Three electrons in a row of four wells, in one dimension

Three electrons (ħ = m = 1) move in the continuum on the whole line, in the potential v(x) = −7 exp(−(x + 4.5)²) − 6 exp(−(x + 1.5)²) − 6 exp(−(x − 1.5)²) − 6 exp(−(x − 4.5)²). They have the softened Coulomb repulsion w(r) = 1/√(r² + 0.25). E is the lowest doublet, and E′ the lowest quartet.

Bounds, including those on v, orbital energies and Onsager's cost, are rounded outwards (lower ones down, upper ones up). Gaps come from the printed numbers.

Cutting the line at ±8 with Neumann conditions can only lower E, and v ≥ −0.001 outside. With one, two or three electrons out there, their repulsion dropped and the rest bounded as below, the energy is at least −9.683 − 0.001 = −9.684, −5.326 − 2 × 0.001 = −5.328 or −3 × 0.001 = −0.003. So a lower bound for |x| < 8 holds on the whole line, up to −9.684.

Inside the cuts, orbitals 1 to 4 have energies of at least −5.326, −4.493, −4.471, −4.452. Dropping w gives E ≥ −2 × 5.326 − 4.493 = −15.145.

Onsager: w is positive definite, so the three electrons with countercharges 1.1, 0.4, 0.5 and 0.6 at −4.5, −1.5, 1.5 and 4.5 have energy ≥ 0, self-terms included. In place of their repulsion, v gains 1.1w(|x + 4.5|) + 0.4w(|x + 1.5|) + 0.5w(|x − 1.5|) + 0.6w(|x − 4.5|), at a cost of ½(3 + 1.1² + 0.4² + 0.5² + 0.6²)w(0) + 0.94w(3) + 0.79w(6) + 0.66w(9) ≤ 5.494. The new levels inside the cuts give E ≥ −2 × 3.235 − 3.185 − 5.494 = −15.149, worse than dropping w.

A preliminary trial state gives E ≤ −13.65. Bazley's inequality w ≥ P[P(w + c)⁻¹P]⁻¹P − c holds for any projection P and shift c > 0. If P keeps the orbital products with energy under the cutoff −13.65 + 3c, all others stay at or above −13.65, and a finite matrix gives the bound. Projected singly, the pairs in the orbitals (1,1,2), even or odd under exchange, would trade means for harmonic means:
pair | number | ⟨w⟩ | 1/⟨1/(w + 0.05)⟩ − 0.05
(1,1) even | 1 | 1.510 | 1.383
(1,2) odd | 1.5 | 0.220 − 0.0002 ≈ 0.220 | 0.190
(1,2) even | 0.5 | 0.220 + 0.0002 ≈ 0.220 | 0.190
First order is about −15.145 + 1.510 + 1.5 × 0.220 + 0.5 × 0.220 ≈ −13.195. The cutoff −13.5 keeps twelve doublets and gives −13.672. The best trial state's main configurations in the first eight orbitals have these uncertified weights.
orbitals | energy | in that matrix's lowest state | in the best trial state
(1,2,3) | −5.326 − 4.493 − 4.471 = −14.290 | 0.4513 | 0.4271
(1,2,4) | −5.326 − 4.493 − 4.452 = −14.271 | 0.3425 | 0.3378
(1,2,2) | −5.326 − 2 × 4.493 = −14.312 | 0.0977 | 0.1150
(1,3,4) | −5.326 − 4.471 − 4.452 = −14.249 | 0.0483 | 0.0532
(1,3,3) | −5.326 − 2 × 4.471 = −14.268 | 0.0456 | 0.0527
(1,4,4) | −5.326 − 2 × 4.452 = −14.230 | 0.0073 | 0.0086
(1,1,3) | −2 × 5.326 − 4.471 = −15.123 | 0.0033 | 0.0021
all others | – | 0.0040 | 0.0035

Rayleigh–Ritz with walls at ±8 gives upper bounds, and gaps are relative to w's effect, 1.49.
c | cutoff | Neumann states | lower | upper | gap | time
0.05 | −13.5 | 12 | −13.672 | −13.657 | 1.0% | 50 ms
0.5 | −12.15 | 30 | −13.6642 | −13.6574 | 0.46% | 50 ms
1 | −10.65 | 77 | −13.65993 | −13.65936 | 0.038% | 70 ms
2 | −7.65 | 271 | −13.659579 | −13.659529 | 0.0034% | 0.13 s
3 | −4.65 | 688 | −13.659557 | −13.659539 | 0.0012% | 0.49 s
With fewer states, Neumann cuts at ±5 give −15.106 inside but only −16.846 outside, and walls there give −12.499. Neumann cuts at ±6 give −13.683 inside and −10.442 outside, and walls there give −13.638. Altogether −13.659557 ≤ E ≤ −13.659539.

The same method encloses the other state.
state | bound without w (inside the cuts) | main orbitals and weight | lower | upper | minus E
lowest quartet | −14.290 | (1,2,3), 59% | −13.6586749 | −13.6586705 | [0.0008641, 0.0008865]

Other repulsions give:
w | E | E′ − E
0.1/√(r² + 0.25) | [−14.95721, −14.95707] | [0.73670, 0.73685]
0.25/√(r² + 0.25) | [−14.69216, −14.69143] | [0.56635, 0.56709]
0.5/√(r² + 0.25) | [−14.2612, −14.2589] | [0.28997, 0.29228]
1.5/√(r² + 0.25) | [−13.35006, −13.35003] | [0.00029, 0.00034]